Ground state of 16 particles with the Yukawa repulsion exp(−2r)/r in a 3D quartic trap

16 identical classical particles move in 3 dimensions, each with the energy U = ρ⁴/4 at distance ρ from the centre. Each of the 120 pairs adds v = exp(−2r)/r, with r the straight-line distance. Enclose the lowest energy E₀ over all configurations.

Bounds are rounded outwards (lower ones down, upper ones up). Gaps come from the printed bounds.

The tangent in r² at r = 1.48 gives v ≥ 0.10433 − 0.03165r² (rounded outwards). As Σ_pairs r² ≤ 16 Σρ², each particle is left with U − 0.5064ρ² ≥ −0.25645, and E₀ ≥ 8.41.

The best of 600 numerical descents (point group T), with its particles grouped by ρ, and with distances and energies from the unrounded positions:
particles | ρ | nearest r | ΣU | Σv within
16 | 1.07 to 1.1 | 0.9 to 1.02 | 5.6582 | 6.9380
The total, verified and rounded up, gives E₀ ≤ 12.597.

Let K(x, x′) = Σ_m K_m(ρ, ρ′) P_m(cos γ), with Legendre polynomials of the angle γ at the centre. If each K_m is a positive semidefinite form in a few functions of ρ, then Σ_ij K, with i = j included, is a sum of squares. Subtracting it and sharing the one-body terms among the pairs gives E₀ ≥ 120 min [v − 2K(x, x′) + W(x) + W(x′)] with W = [U − K(x, x)]/15. With functions adapted to the trial configuration above, a semidefinite program picks K at sampled positions, and the minimum is then bounded rigorously on small cells, and far out by the growth of U. Its dual, the relaxed optimum, is a pair distribution that no configuration need have. The table gives its (uncertified) particle count and mean ρ. Gaps are relative to 16a|v′(a)| = 8.15, with a = 0.904 the median nearest distance.
functions for m = 0, 1, … | relaxed optimum | lower bound | gap | seconds
2 1 1 | 16 at 1.02 | 10.02 | 32% | 7.1
3 2 1 1 1 | 16 at 1.04 | 12.018 | 7.1% | 7.3
4 3 2 2 1 1 1 | 16 at 1.09 | 12.515 | 1.0% | 7.1
5 3 3 3 2 2 1 1 | 16 at 1.09 | 12.514 | 1.0% | 7.9
6 4 4 3 3 2 2 2 1 1 1 | 16 at 1.09 | 12.533 | 0.79% | 9.6
Where the bound falls, the larger basis gained less than was lost in solving and verifying.

A harmonic costs nothing on a thin shell where its own sum vanishes. On the trial's largest row, the unrounded angles give Σ_ij P_m(cos γ) = 0, 0, 0.32, 0.11, 0, 10.51, 70.97, 14.63, 3.02, 1.57 for m = 1 to 10. Of the best kernel's gap of 0.064 (with shares from unrounded values), 31% is the trial's Σ_ij K, led by m = 3 (22%), m = 9 (5%) and m = 4 (4%). Passing from sampled positions to whole cells loses 3%, and the rest is pairs above the minimum.

In all, 12.533 ≤ E₀ ≤ 12.597, a gap of 0.79% against the tangent's 51%.